Four spins coupled to three boson modes

X and Z are Pauli matrices, a string is a product of them, and a₁, a₂ and a₃ annihilate bosons. Enclose the lowest eigenvalue E₀ of
  (a) H = −X₁ − X₂ − 3X₃ − 2X₄ + a₁†a₁ + (a₁ + a₁†)(Z₁ + Z₂) + 4a₂†a₂ + (a₂ + a₂†)(Z₁ + Z₂ + Z₃) + 4a₃†a₃ + (a₃ + a₃†)(Z₁ + 2Z₂ + 2Z₃ + Z₄)
  (b) H = −4X₁ − X₂ − 3X₃ − 3X₄ + a₁†a₁ + (a₁ + a₁†)(2Z₁ + 2Z₂) + 4a₂†a₂ + (a₂ + a₂†)(Z₁ + 2Z₂ + Z₃) + 2a₃†a₃ + (a₃ + a₃†)(−Z₁ + Z₂ + Z₃ − Z₄)
  (c) H = −4X₁ − 4X₂ − 4X₃ − 2X₄ + 2a₁†a₁ + (a₁ + a₁†)(Z₁ + Z₂) + a₂†a₂ + (a₂ + a₂†)(−Z₁ − Z₂ + 2Z₃) + 4a₃†a₃ + (a₃ + a₃†)(Z₁ + Z₂ + Z₃ − Z₄)

Bounds are rounded outwards (lower ones down, upper ones up). Percentages come from the rounded numbers as printed.

(a) A mode of frequency ω that couples to a spin operator Q has ωa†a + (a + a†)Q = ω(a + Q/ω)†(a + Q/ω) − Q²/ω. The first term is nonnegative, and is dropped. Here Q²/ω is
  (Z₁ + Z₂)²/1 = 2 + 2Z₁Z₂, for a₁
  (Z₁ + Z₂ + Z₃)²/4 = 3/4 + (1/2)Z₁Z₂ + (1/2)Z₁Z₃ + (1/2)Z₂Z₃, for a₂
  (Z₁ + 2Z₂ + 2Z₃ + Z₄)²/4 = 5/2 + Z₁Z₂ + Z₁Z₃ + (1/2)Z₁Z₄ + 2Z₂Z₃ + Z₂Z₄ + Z₃Z₄, for a₃
so H ≥ −21/4 + K, with K = −X₁ − X₂ − 3X₃ − 2X₄ − (7/2)Z₁Z₂ − (3/2)Z₁Z₃ − (5/2)Z₂Z₃ − (1/2)Z₁Z₄ − Z₂Z₄ − Z₃Z₄. On any set of mutually anticommuting strings P, Σ⟨P⟩² ≤ 1, because the operator Σ⟨P⟩P has the mean Σ⟨P⟩² and squares to that same number. These inequalities can be added with weights. The weighted sets
  3 × {X₁, Z₁Z₂}
  3 × {X₂, Z₁Z₂}
  3 × {X₃, Z₁Z₃}
  5 × {X₃, Z₂Z₃}
  1 × {X₄, Z₁Z₄}
  2 × {X₄, Z₂Z₄}
  2 × {X₄, Z₃Z₄}
add up to 3⟨X₁⟩² + 3⟨X₂⟩² + 8⟨X₃⟩² + 5⟨X₄⟩² + 6⟨Z₁Z₂⟩² + 3⟨Z₁Z₃⟩² + 5⟨Z₂Z₃⟩² + ⟨Z₁Z₄⟩² + 2⟨Z₂Z₄⟩² + 2⟨Z₃Z₄⟩² ≤ 19. By Cauchy–Schwarz, with each squared coupling divided by its coefficient in that sum,
  ⟨K⟩² ≤ 19·(1/3 + 1/3 + 9/8 + 4/5 + (49/4)/6 + (9/4)/3 + (25/4)/5 + (1/4)/1 + 1/2 + 1/2) = 8987/60,
so E₀ ≥ −17.4887.

For an upper bound, give the spins (⟨Z⟩, ⟨X⟩) = (1, 0), (1, 0), (0.96, 0.28), (0.8, 0.6), so that ⟨Q⟩ is 2 for a₁, 2.96 for a₂ and 5.72 for a₃. A coherent state with a = −⟨Q⟩/ω adds −⟨Q⟩²/ω, and ⟨H⟩ = −3·0.28 − 2·0.6 − 4 − 0.25·8.7616 − 0.25·32.7184 = −16.41.

Hence −17.4887 ≤ E₀ ≤ −16.41, a gap of 6.6% of the trial energy's depth below the mean over all spin states with no bosons (at 0).

(b) Here Q²/ω is
  (2Z₁ + 2Z₂)²/1 = 8 + 8Z₁Z₂, for a₁
  (Z₁ + 2Z₂ + Z₃)²/4 = 3/2 + Z₁Z₂ + (1/2)Z₁Z₃ + Z₂Z₃, for a₂
  (−Z₁ + Z₂ + Z₃ − Z₄)²/2 = 2 − Z₁Z₂ − Z₁Z₃ + Z₁Z₄ + Z₂Z₃ − Z₂Z₄ − Z₃Z₄, for a₃
so H ≥ −23/2 + K, with K = −4X₁ − X₂ − 3X₃ − 3X₄ − 8Z₁Z₂ + (1/2)Z₁Z₃ − 2Z₂Z₃ − Z₁Z₄ + Z₂Z₄ + Z₃Z₄. The weighted sets
  11 × {X₁, Z₁Z₂}
  3 × {X₂, Z₁Z₂}
  1 × {X₃, Z₁Z₃}
  4 × {X₃, Z₂Z₃}
  2 × {X₄, Z₁Z₄}
  2 × {X₄, Z₂Z₄}
  1 × {X₃, Z₃Z₄}
  2 × {X₄, Z₃Z₄}
add up to 11⟨X₁⟩² + 3⟨X₂⟩² + 6⟨X₃⟩² + 6⟨X₄⟩² + 14⟨Z₁Z₂⟩² + ⟨Z₁Z₃⟩² + 4⟨Z₂Z₃⟩² + 2⟨Z₁Z₄⟩² + 2⟨Z₂Z₄⟩² + 3⟨Z₃Z₄⟩² ≤ 26. By Cauchy–Schwarz,
  ⟨K⟩² ≤ 26·(16/11 + 1/3 + 9/6 + 9/6 + 64/14 + (1/4)/1 + 4/4 + 1/2 + 1/2 + 1/3) = 143455/462,
so E₀ ≥ −29.1213.

For an upper bound, give the spins (⟨Z⟩, ⟨X⟩) = (−0.96, 0.28), (−1, 0), (−0.6, 0.8), (0.28, 0.96), so that ⟨Q⟩ is −3.92 for a₁, −3.56 for a₂ and −0.92 for a₃. Then ⟨H⟩ = −4·0.28 − 3·0.8 − 3·0.96 − 15.3664 − 0.25·12.6736 − 0.5·0.8464 = −25.358.

Hence −29.1213 ≤ E₀ ≤ −25.358, a gap of 15% of the trial energy's depth below the mean over all spin states with no bosons (at 0).

(c) Here Q²/ω is
  (Z₁ + Z₂)²/2 = 1 + Z₁Z₂, for a₁
  (−Z₁ − Z₂ + 2Z₃)²/1 = 6 + 2Z₁Z₂ − 4Z₁Z₃ − 4Z₂Z₃, for a₂
  (Z₁ + Z₂ + Z₃ − Z₄)²/4 = 1 + (1/2)Z₁Z₂ + (1/2)Z₁Z₃ − (1/2)Z₁Z₄ + (1/2)Z₂Z₃ − (1/2)Z₂Z₄ − (1/2)Z₃Z₄, for a₃
so H ≥ −8 + K, with K = −4X₁ − 4X₂ − 4X₃ − 2X₄ − (7/2)Z₁Z₂ + (7/2)Z₁Z₃ + (7/2)Z₂Z₃ + (1/2)Z₁Z₄ + (1/2)Z₂Z₄ + (1/2)Z₃Z₄. The weighted sets
  6 × {X₁, Z₁Z₂}
  6 × {X₃, Z₁Z₃}
  6 × {X₂, Z₂Z₃}
  1 × {X₄, Z₁Z₄}
  1 × {X₄, Z₂Z₄}
  1 × {X₄, Z₃Z₄}
add up to 6⟨X₁⟩² + 6⟨X₂⟩² + 6⟨X₃⟩² + 3⟨X₄⟩² + 6⟨Z₁Z₂⟩² + 6⟨Z₁Z₃⟩² + 6⟨Z₂Z₃⟩² + ⟨Z₁Z₄⟩² + ⟨Z₂Z₄⟩² + ⟨Z₃Z₄⟩² ≤ 21. By Cauchy–Schwarz,
  ⟨K⟩² ≤ 21·(16/6 + 16/6 + 16/6 + 4/3 + (49/4)/6 + (49/4)/6 + (49/4)/6 + (1/4)/1 + (1/4)/1 + (1/4)/1) = 2723/8,
so E₀ ≥ −26.4493.

For an upper bound, give the spins (⟨Z⟩, ⟨X⟩) = (−0.96, 0.28), (−0.96, 0.28), (0.96, 0.28), (0.28, 0.96), so that ⟨Q⟩ is −1.92 for a₁, 3.84 for a₂ and −1.24 for a₃. Then ⟨H⟩ = −4·0.28 − 4·0.28 − 4·0.28 − 2·0.96 − 0.5·3.6864 − 14.7456 − 0.25·1.5376 = −22.2532.

Hence −26.4493 ≤ E₀ ≤ −22.2532, a gap of 19% of the trial energy's depth below the mean over all spin states with no bosons (at 0).